Diffusion coefficient of a lattice gas whose particles have two internal states

Each site of an infinite chain is empty (0) or holds one particle, in state X or Y. Strings of adjacent sites change at these rates:
X0 ⇌ 0X: 1 both ways
XY ⇌ YX: 2 both ways
X ⇌ Y: 1/2 both ways
In equilibrium the sites are independent, and 0, X, Y have probabilities 1/3, 1/3, 1/3. Particles are conserved, so there is no gap: if nothing else is conserved, hydrodynamics predicts that a wave of small wave number k relaxes at the rate Dk². Bound the Green–Kubo coefficient D.

Bounds are rounded outwards (lower ones down, upper ones up). Percentages come from the printed bounds, and the one after “at least” is rounded down.

The density is 2/3, and the particle number's variance per site is χ = 2/9. By the Varadhan–Spohn formula, Dχ is the infimum of ΣPc(d + δG)². The sum is over the forward moves, of probability P, rate c and particle displacement d, and δG is the change in any weighted count G of local patterns. G = 0 gives Dχ ≤ (1/9) = 1/9, so D ≤ 1/2.

Upper bounds. Let N count a pattern, with * for any site. Scaling one count optimally removes b²/A, where b = ΣPc·d·δG and A = ΣPc·δG². For G = N(XY) − N(YX), the flux Pc splits by (d, δG), apart from (0, 0), as (0, −2): 2/81, (0, −1): 11/81, (0, 1): 1/27, (1, 0): 4/81, (1, 1): 4/81, (1, 2): 1/81. The distinct gains from a pattern of up to 3 sites that contains no 0, alone or less its mirror image:
G | b | A | D ≤
N(XY) | 1/27 | 19/81 | 0.4737
N(XXY) | 1/81 | 167/1458 | 0.4941
N(XY) − N(YX) | 2/27 | 10/27 | 0.4334
N(XXY) − N(YXX) | 2/81 | 31/243 | 0.4785
Together, N(XY) − N(YX) and N(X*Y) − N(Y*X) have A = [[10,−4], [−4,10]]/27 and b = (2/27, 0). The weights −A⁻¹b = (−5/21, −2/21) remove b·A⁻¹b, and give D ≤ 0.4207.

Lower bounds. Take other reversible rates a, of either sign, on the same moves, such that forward minus backward rates in a window equal h(window less its last site) − h(window less its first). Then ΣPa·δG = 0 for every G, and Cauchy–Schwarz gives Dχ ≥ (ΣPad)²/Σ(Pa²/c).
With each rule padded to 2 sites (an odd extra site goes on the right), take a = 1 for X0→0X, 1 for XY→YX, and otherwise 0. Then h = [X], where brackets test a pattern. So Dχ ≥ (1/9)²/(1/6), and D ≥ 1/3.
With each rule padded to 3 sites (an odd extra site goes on the right), take a = 5 for X00→0X0, 5 for X0X→0XX, 5 for X0Y→0XY, 3 for XY0→YX0, 3 for XYX→YXX, 3 for XYY→YXY, 1 for 0XX→0YX, 1 for 0XY→0YY, −1 for XX0→XY0, −1 for YX0→YY0, and otherwise 0. Then h = 5[X*] − [XX] − [XY] + [YX] + [YY]. So Dχ ≥ (5/9)²/(193/54), and D ≥ 75/193.

Optimizing over all patterns, or all such rates, within a window:
sites | independent choices of a | D ≥ | D ≤ | seconds
2 | 1 | 0.3333 | 0.4334 | <0.01
3 | 3 | 0.3888 | 0.4196 | 0.01
4 | 10 | 0.3955 | 0.4161 | 0.2
5 | 28 | 0.4081 | 0.4153 | 0.8
6 | 87 | 0.4104 | – | 0.9

So 0.4104 ≤ D ≤ 0.4153, a width of 1.2% of the upper bound. The uncorrelated estimate G = 0 is too high by at least 20%. With the same rates at other densities (a on 5 sites, G on 4):
density | bound from G = 0 | D ≥ | D ≤
2/11 | 0.5000 | 0.4817 | 0.4824
2/5 | 0.5000 | 0.4542 | 0.4567
6/7 | 0.5000 | 0.3618 | 0.3788
18/19 | 0.5000 | 0.3339 | 0.3579